Two-sided bounds on the three lowest D° levels of charges −1, −2/3, +2 with masses 2, 1, ∞

Particles 1, 2 and 3 have charges −1, −2/3, +2 and masses 2, 1, ∞, and move in continuous space. With ħ = 1,
H = p₁²/4 + p₂²/2 − 2/r₁ − 4/(3r₂) + 2/(3r₁₂),
where r₁ and r₂ are measured from particle 3.
The D° sector has L = 2 and odd parity. It has no s orbitals, so its continuum starts at E∞ = −1, the 2p energy of the pair (1, 3). Enclose its lowest levels E₁ ≤ E₂ ≤ E₃, relative to the binding energies Bₖ = E∞ − Eₖ.

Bounds and the final ranges are rounded outwards (lower ends down, upper ends up). Gaps, shortfalls and percentages come from the printed numbers, unless stated otherwise.

Dropping the repulsion. Removing the positive term 2/(3r₁₂) lowers every level and leaves the hydrogenic energies −4/n₁² − 8/(9n₂²), of which those with both particles above 2p lie in the continuum. So E₁ ≥ −1.0987655 (2p3d), E₂ ≥ −1.0555556 (2p4d), E₃ ≥ −1.0355556 (2p5d) and E₄ ≥ −1.0246914 (2p6d). Particle 1's orbital is named first, and the two are coupled to L = 2. The radial functions begin 2p ∝ r₁ exp(−2r₁), 3d ∝ r₂² exp(−(4/9)r₂), 4d ∝ r₂²(1 − (1/9)r₂) exp(−(1/3)r₂), 5d ∝ r₂²(1 − (8/45)r₂ + 0.00677r₂²) exp(−(4/15)r₂) and 6d ∝ r₂²(1 − (2/9)r₂ + 0.0141r₂² − 2.61e-4r₂³) exp(−(2/9)r₂).

Bazley's projection. Part of the repulsion can be put back: summed over the lowest j of these states, Cauchy–Schwarz gives 1/r₁₂ ≥ Σ |m⟩(D⁻¹)ₘₙ⟨n| with Dₘₙ = ⟨m|r₁₂|n⟩. For 2p3d, 2p4d, 2p5d and 2p6d,
D ≈ [7.99, −2.51, −0.980, −0.573; −2.51, 15.8, −4.61, −1.81; −0.980, −4.61, 25.9, −7.12; −0.573, −1.81, −7.12, 38.3],
(2/3)D⁻¹ ≈ [0.0899, 0.0168, 0.00736, 0.00351; 0.0168, 0.0484, 0.0105, 0.00449; 0.00736, 0.0105, 0.0296, 0.00610; 0.00351, 0.00449, 0.00610, 0.0188],
whose diagonal keeps 92%, 88%, 84% and 77% of their mean repulsions 0.0973, 0.0549, 0.0352 and 0.0245. Adding such a matrix, unrounded, to the j energies and diagonalizing gives the bounds below, for some of the j tried. States left out keep their energies, and are named in brackets where they set a bound.
j | up to | E₁ ≥ | E₂ ≥ | E₃ ≥ | E₄ ≥
1 | 2p3d | −1.0555556 (2p4d) | −1.0355556 (2p5d) | −1.0246914 (2p6d) | −1.0181406 (2p7d)
2 | 2p4d | −1.0355556 (2p5d) | −1.0249876 | −1.0246914 (2p6d) | −1.0181406 (2p7d)
3 | 2p5d | −1.0250894 | −1.0246914 (2p6d) | −1.0181406 (2p7d) | −1.0138889 (2p8d)
4 | 2p6d | −1.0250894 | −1.0181406 (2p7d) | −1.0140585 | −1.0138889 (2p8d)
5 | 2p7d | −1.0250894 | −1.0140599 | −1.0138889 (2p8d) | −1.0109740 (2p9d)
6 | 2p8d | −1.0250894 | −1.0140599 | −1.0109740 (2p9d) | −1.0089772
7 | 2p9d | −1.0250893 | −1.0140599 | −1.0089772 | −1.0088889 (2p10d)
8 | 2p10d | −1.0250893 | −1.0140599 | −1.0089772 | −1.0073462 (2p11d)
9 | 2p11d | −1.0250893 | −1.0140599 | −1.0089772 | −1.0062242
14 | 2p16d | −1.0250892 | −1.0140599 | −1.0089772 | −1.0062242

Temple and Lehmann. Take the bound on E₄, rounded down, as ρ = −1.00623. No level lies between E₃ and ρ, so (H − E₃)(H + 1.00623) ≥ 0. Any ψ with ⟨H⟩ < −1.00623 and variance σ² then gives E₃ ≥ ⟨H⟩ − σ²/(−1.00623 − ⟨H⟩). Temple's bound uses the third Rayleigh–Ritz function, and Lehmann's the function that maximizes the right-hand side, among
ψ = [Aw₂P(Ω) + Aw₁P(Ω − 2)] exp(−2r₁ − 0.13r₂) + [Aw₂P(Ω − 2) + Aw₁P(Ω − 3)] exp(−2r₁ − 0.51r₂) + [Aw₂P(Ω − 1) + Aw₁P(Ω − 2)] exp(−2.3r₁ − 2.3r₂),
where wⱼ = xⱼ + iyⱼ, A = w₁z₂ − z₁w₂, and each P(n) is any polynomial of degree n in r₁, r₂, r₁₂ (absent for n < 0). For φ = Aw₂ exp(−2r₁ − 0.13r₂), with θᵢ the angle at particle i,
Hφ/φ ≈ −1.00845 − 0.943/r₂ + 2/(3r₁₂),
[H, r₁₂]φ/φ ≈ −4/r₁₂ + cos θ₁ + 0.13 cos θ₂ + w₁/(w₂r₁₂),
so a factor 1 + (2/9)r₁₂ cancels φ's pole at r₁₂ = 0. The table gives the Ritz upper bound, that function's variance, the two lower bounds, and the gap from Lehmann to Ritz.
Ω | terms | Ritz | σ² | Temple | Lehmann | gap/B₃ | seconds
1 | 5 | −0.3486 | 0.0896 | – | – | – | 0.02
2 | 17 | −1.0089 | 4.60e-6 | −1.0107 | −1.0100 | 0.12 | 0.08
3 | 43 | −1.00893 | 6.85e-7 | −1.00919 | −1.00911 | 0.020 | 0.2
4 | 89 | −1.0089347 | 3.11e-8 | −1.008947 | −1.0089409 | 6.9e-4 | 0.5
5 | 161 | −1.00893473 | 1.63e-9 | −1.00893534 | −1.00893512 | 4.4e-5 | 1
6 | 265 | −1.008934731 | 1.34e-10 | −1.008934781 | −1.008934759 | 3.1e-6 | 3
Up to Ω = 1 the Ritz value exceeds −1.00623, so no lower bound is given. Interval arithmetic certifies −1.008934759 ≤ E₃ ≤ −1.008934731, and the upper bound gives the scale B₃ ≈ 0.008935.

A certificate of 10 terms:
ψ = (1 − 0.079r₂ − 0.0004r₁₂ + 0.00091r₂² + 0.000014r₂³ + 0.000000093r₁₂³) Aw₂ exp(−2r₁ − 0.13r₂) + (0.12 + 0.14r₁₂) Aw₂ exp(−2r₁ − 0.51r₂) + (−0.044) Aw₁ exp(−2r₁ − 0.51r₂) + (0.91r₂r₁₂) Aw₂ exp(−2.3r₁ − 2.3r₂)
has ⟨H⟩ ≈ −1.008857 and σ² ≈ 7.76e-7. Subtracting 7.76e-7/0.002627 gives E₃ ≥ −1.00916, which is 0.025 B₃ short of the upper bound. Refitting without each term in turn, with unrounded coefficients, multiplies the shortfall by 2.7, 1.8, 1.1, 1.1, 1.2, 1.1, 1.0, 3.0, 1.0, 1.1. With so few terms the bound is still weaker than Bazley's −1.0089772.

Lehmann's bound on E₃ at Ω = 4, with other proved values of ρ, each rounded down, and its shortfall from the upper bound −1.008934731:
level that ρ bounds, and how | ρ | E₃ ≥ | shortfall/B₃
E₄, Bazley, j = 7 | −1.0088889 | −1.00932 | 0.043
E₄, as above | −1.00623 | −1.0089409 | 6.9e-4
Lehmann's method can also skip a level. Bazley gives E₅ ≥ −1.00457, and if (H − E)(H + 1.00457) is negative on a two-dimensional space, then two levels lie in between, so E₃ > E. At Ω = 4 that gives E₃ ≥ −1.0089388, and cuts the shortfall from 6.9e-4 to 4.6e-4 B₃.

Level 2. The lower bound on E₃, rounded down, now serves as ρ = −1.00894, with
ψ = [Aw₂P(Ω) + Aw₁P(Ω − 2)] exp(−2r₁ − 0.13r₂) + [Aw₂P(Ω − 1) + Aw₁P(Ω − 2)] exp(−2.3r₁ − 2.3r₂). Its first term has Hφ/φ ≈ −1.00845 − 0.943/r₂ + 2/(3r₁₂).
Ω | terms | Ritz | σ² | Temple | Lehmann | gap/B₂ | seconds
1 | 5 | −1.01291 | 8.30e-6 | −1.0151 | −1.0146 | 0.12 | 0.02
2 | 16 | −1.01375 | 8.54e-6 | −1.0156 | −1.01412 | 0.026 | 0.04
3 | 38 | −1.013945 | 7.78e-6 | −1.0155 | −1.014033 | 0.0063 | 0.08
4 | 75 | −1.013971 | 5.80e-6 | −1.0152 | −1.013992 | 0.0015 | 0.2
5 | 131 | −1.013976 | 3.54e-6 | −1.01468 | −1.013988 | 8.6e-4 | 0.5
6 | 210 | −1.0139774 | 1.76e-6 | −1.01433 | −1.0139865 | 6.5e-4 | 2
So −1.0139865 ≤ E₂ ≤ −1.0139774, and the upper bound gives the scale B₂ ≈ 0.01398.

A certificate of 9 terms:
ψ = (1 − 0.22r₂ − 0.006r₁₂ + 0.0053r₂² − 0.0000033r₁r₁₂ + 0.00011r₁₂² + 0.000092r₂³ − 0.000016r₁r₂² + 0.000016r₁r₂r₁₂) Aw₂ exp(−2r₁ − 0.13r₂)
has ⟨H⟩ ≈ −1.0107616 and σ² ≈ 5.9703e-6. Subtracting 5.9703e-6/0.0018216 gives E₂ ≥ −1.014040, which is 0.0045 B₂ short of the upper bound. Refitted without each term in turn, the shortfall grows by factors of 1.1, 1.5, 1.3, 1.4, 1.0, 1.3, 2.3, 1.0, 1.0.

Uncertified moments of three trial functions for E₂, where a cusp is the mean logarithmic slope of ψ/A at contact:
function | Ritz, Ω = 2 | Lehmann, Ω = 2 | Ritz, Ω = 6
⟨r₁⟩ | 1.250 | 1.250 | 1.250
⟨r₂⟩ | 33.12 | 51.89 | 31.27
⟨r₁₂⟩ | 33.15 | 51.91 | 31.30
⟨1/r₁₂⟩ | 0.03744 | 0.02052 | 0.04192
cusp in r₁ (Kato's value: −2) | −2.000 | −2.000 | −2.000

Level 1. The lower bound on E₂, rounded down, now serves as ρ = −1.014, with
ψ = [Aw₂P(Ω) + Aw₁P(Ω − 2)] exp(−2r₁ − 0.38r₂) + [Aw₂P(Ω − 1) + Aw₁P(Ω − 2)] exp(−2.3r₁ − 2.3r₂). Its first term has Hφ/φ ≈ −1.0722 − 0.193/r₂ + 2/(3r₁₂).
Ω | terms | Ritz | σ² | Temple | Lehmann | gap/B₁ | seconds
0 | 1 | −1.013 | 7.50e-4 | – | – | – | 0.01
1 | 5 | −1.0226 | 2.16e-4 | −1.048 | −1.033 | 0.42 | 0.02
2 | 16 | −1.0244 | 9.25e-5 | −1.0333 | −1.0255 | 0.044 | 0.06
3 | 38 | −1.02482 | 2.91e-5 | −1.0276 | −1.02498 | 0.0064 | 0.1
4 | 75 | −1.024890 | 6.29e-6 | −1.02547 | −1.024910 | 8.0e-4 | 0.3
5 | 131 | −1.0249001 | 9.91e-7 | −1.024992 | −1.0249023 | 8.8e-5 | 0.8
6 | 210 | −1.02490136 | 1.33e-7 | −1.024914 | −1.02490159 | 9.2e-6 | 2
Up to Ω = 0 the Ritz value exceeds −1.014, so no lower bound is given. At Ω = 2, by the unrounded values, Lehmann gives up about 3.3e-4 in ⟨H⟩ to cut σ² from 9.25e-5 to 1.40e-5. So −1.02490159 ≤ E₁ ≤ −1.02490136, and the upper bound gives the scale B₁ ≈ 0.02490.

A certificate of 8 terms:
ψ = (1 + 0.15r₂ + 0.099r₁₂ − 0.018r₁r₂ + 0.018r₁r₁₂ − 0.0062r₁₂² + 0.0019r₂³ + 0.00015r₁₂³) Aw₂ exp(−2r₁ − 0.38r₂)
has ⟨H⟩ ≈ −1.024689 and σ² ≈ 3.95e-6. Subtracting 3.95e-6/0.010689 gives E₁ ≥ −1.02506, which is 0.0064 B₁ short of the upper bound. Refitted without each term in turn, the shortfall grows by factors of 14, 5.8, 2.7, 2.5, 2.5, 1.7, 47, 1.4.

What mattered for E₁. With the space at Ω = 4 restricted in one way at a time, the unrounded bounds lie this far from the unrounded Ritz value at Ω = 6, in units of B₁:
restriction | terms | Ritz above | Lehmann below
full space | 75 | 4.4e-4 | 3.1e-4
without exp(−2.3r₁ − 2.3r₂) | 45 | 6.5e-4 | 6.6e-4
no r₁₂ in P | 37 | 0.0011 | 0.046
even powers of r₁₂ in P | 49 | 4.7e-4 | 0.0064
P linear in r₁₂ | 59 | 4.4e-4 | 5.9e-4
P quadratic in r₁₂ | 70 | 4.4e-4 | 3.1e-4
only the factor Aw₂ | 55 | 4.5e-4 | 0.0014
exact cusps for each factor and exponential | 46 | 6.3e-4 | 0.0033

Bazley's slack. At j = 14, with an eigenvector of about 0.718 2p4d − 0.684 2p3d − 0.13 2p5d + 0.0012 2p8d + …, the bound E₁ ≥ −1.0250892 falls short of the best upper bound by 0.0075 B₁. By the unrounded bounds, adding the single state 3p3d recovers 1.4% of the shortfall, 3d3p 8.1%, 3d4p 0.62%, 3d4f 32% and 4p3d 0.13%. Adding 3p4d recovers under 0.001%. These gains needn't add, and these states together recover 41%.

What follows. Far out, particle 2 feels −2/(3r), so B = 2/(9ν²) defines an effective quantum number ν. The last 3 columns show how far each lower bound falls short of the best upper one, divided by that level's scale.
k | Bₖ | ν | no repulsion | Bazley | Lehmann
1 | 0.02490136 to 0.02490159 | 2.987 to 2.988 | 3.0 | 0.0075 | 9.2e-6
2 | 0.0139774 to 0.0139865 | 3.986 to 3.988 | 3.0 | 0.0059 | 6.5e-4
3 | 0.008934731 to 0.008934759 | 4.987 to 4.988 | 3.0 | 0.0048 | 3.1e-6